Temple and Schur bounds for Fe₄ as a sulfide-bridged chain

All 4 sites are Fe³⁺ (s = 5/2). H = Σ J Sᵢ·Sⱼ over 3 bonds (model values, cm⁻¹):
J = 450 on 2–3, 3–4
J = 400 on 1–2
Bound E(S), the lowest energy of total spin S, and find the ground state's spin.

Bounds are rounded outwards (lower ones down, upper ones up), and the squared elements w and the terms of Schur's sum are rounded up. Errors and differences come from the printed numbers.

With S(…) summing spins, H is H₀ = 450 S(2,4)·S₃ plus V = 400 S₁·S₂. If S(2,4) and S(2,3,4) have spins a and b, H₀ has Kambe's levels ε = −225 a(a+1) + 225 b(b+1) − 1968.75. Also 400 S₁·S₂ ≥ −400×(5/2)×(5/2 + 1) = −3500.

By Weyl, a sector's nth level is at least its nth ε − 3500; ρ is this bound for n = 2. Its first Kambe state has ⟨H⟩ = η ≥ E, where each bond of V adds J × projection factors × the dot product of the groups it joins. V's squared elements w to other states follow from 6j symbols, and only nonzero ones are listed. Temple gives E ≥ η − Σw/(ρ − η) if η < ρ. The Schur complement gives E ≥ L if L < ρ and Σ w/(ε − 3500 − L) ≤ η − L.

S = 0, 6 multiplets: (a, b) = (5, 5/2) at ε = −6750, (4, 5/2) at −4500, (3, 5/2) at −2700, (2, 5/2) at −1350, …
  η = −6750 + 400×(6/7)×(−35/4) = −9750, and ρ = −8000.
  To (4, 5/2) at −4500: w = 400²×275/144 < 305556
  Temple: E ≥ −9750 − 305556/1750 ≥ −9924.7.
  Schur: L = −9910 works, as 305556/1910 ≤ 159.98 ≤ 160.

S = 1, 15 multiplets: (a, b) = (5, 5/2) at ε = −6750, (4, 3/2) at −5625, (5, 7/2) at −5175, (4, 5/2) at −4500, …
  η = −6750 + 400×(6/7)×(−31/4) = −65850/7, between −9407.15 and −9407.14, and ρ = −9125.
  To (4, 3/2) at −5625: w = 400²×77/54 < 228149
  To (5, 7/2) at −5175: w = 400²×75/98 < 122449
  To (4, 5/2) at −4500: w = 400²×10571/7056 < 239706
  To (4, 7/2) at −2925: w = 400²×25/2646 < 1512
  Temple: E ≥ −9407.15 − 591816/282.14 ≥ −11504.8, worse than Weyl's −10250.
  Schur: L = −9918.6 works, as 228149/793.6 + 122449/1243.6 + 239706/1918.6 + 1512/3493.6 ≤ 287.49 + 98.47 + 124.94 + 0.44 = 511.34 ≤ 511.45.

S = 2, 21 multiplets: (a, b) = (5, 5/2) at ε = −6750, (4, 3/2) at −5625, (5, 7/2) at −5175, (3, 1/2) at −4500, …
  η = −6750 + 400×(6/7)×(−23/4) = −61050/7, between −8721.43 and −8721.42, and ρ = −9125.
  To (4, 3/2) at −5625: w = 400²×11/3 < 586667
  To (5, 7/2) at −5175: w = 400²×405/196 < 330613
  To (4, 5/2) at −4500: w = 400²×5819/7056 < 131951
  To (4, 7/2) at −2925: w = 400²×5/196 < 4082
  Temple fails, as η ≥ ρ.
  Schur: L = −9864.6 works, as 586667/739.6 + 330613/1189.6 + 131951/1864.6 + 4082/3439.6 ≤ 793.23 + 277.92 + 70.77 + 1.19 = 1143.11 ≤ 1143.17.

S = 3, 24 multiplets: (a, b) = (5, 5/2) at ε = −6750, (4, 3/2) at −5625, (5, 7/2) at −5175, (3, 1/2) at −4500, …
  η = −6750 + 400×(6/7)×(−11/4) = −53850/7, between −7692.86 and −7692.85, and ρ = −9125.
  To (4, 3/2) at −5625: w = 400²×11/2 = 880000
  To (5, 7/2) at −5175: w = 400²×675/196 < 551021
  To (4, 5/2) at −4500: w = 400²×1331/7056 < 30182
  To (4, 7/2) at −2925: w = 400²×25/588 < 6803
  Temple fails, as η ≥ ρ.
  Schur: L = −9719.7 works, as 880000/594.7 + 551021/1044.7 + 30182/1719.7 + 6803/3294.7 ≤ 1479.74 + 527.45 + 17.56 + 2.07 = 2026.82 ≤ 2026.84.

Diagonalization certifies −9846.445 ≤ E(0) ≤ −9846.444. Errors from that upper end, relative to η − E ≈ −9750 + 9846.444 = 96.444, with Schur and Ritz keeping the lowest Kambe states exactly:
  Weyl: ≥ −10250 (418%)
  Temple: ≥ −9924.7 (81%)
  1 state: ≥ −9910 (66%), ≤ −9750 (100%)
  2 states: ≥ −9849.5 (3.2%), ≤ −9841.4 (5.2%)
  3 states: ≥ −9846.57 (0.13%), ≤ −9846.22 (0.23%)
  5 states: ≥ −9846.445 (<0.01%), ≤ −9846.444 (<0.01%)
Second-order perturbation theory, −9750 − 305556/2250 ≈ −9885.8, is too low by 41% of η − E.

For other spins Weyl gives E(4) ≥ −10250 from (5, 5/2), E(5) ≥ −10250 from (5, 5/2), E(6) ≥ −8675 from (5, 7/2), and no less for the rest. Schur improves that to E(4) ≥ −9477.7 and E(5) ≥ −8812.4. That leaves S = 0, 1 and 2 open. With every sector diagonalized, E(0) ≤ −9846.444 and any other spin has E ≥ −9646.66, so 0 is lowest, by at least 199.784 cm⁻¹.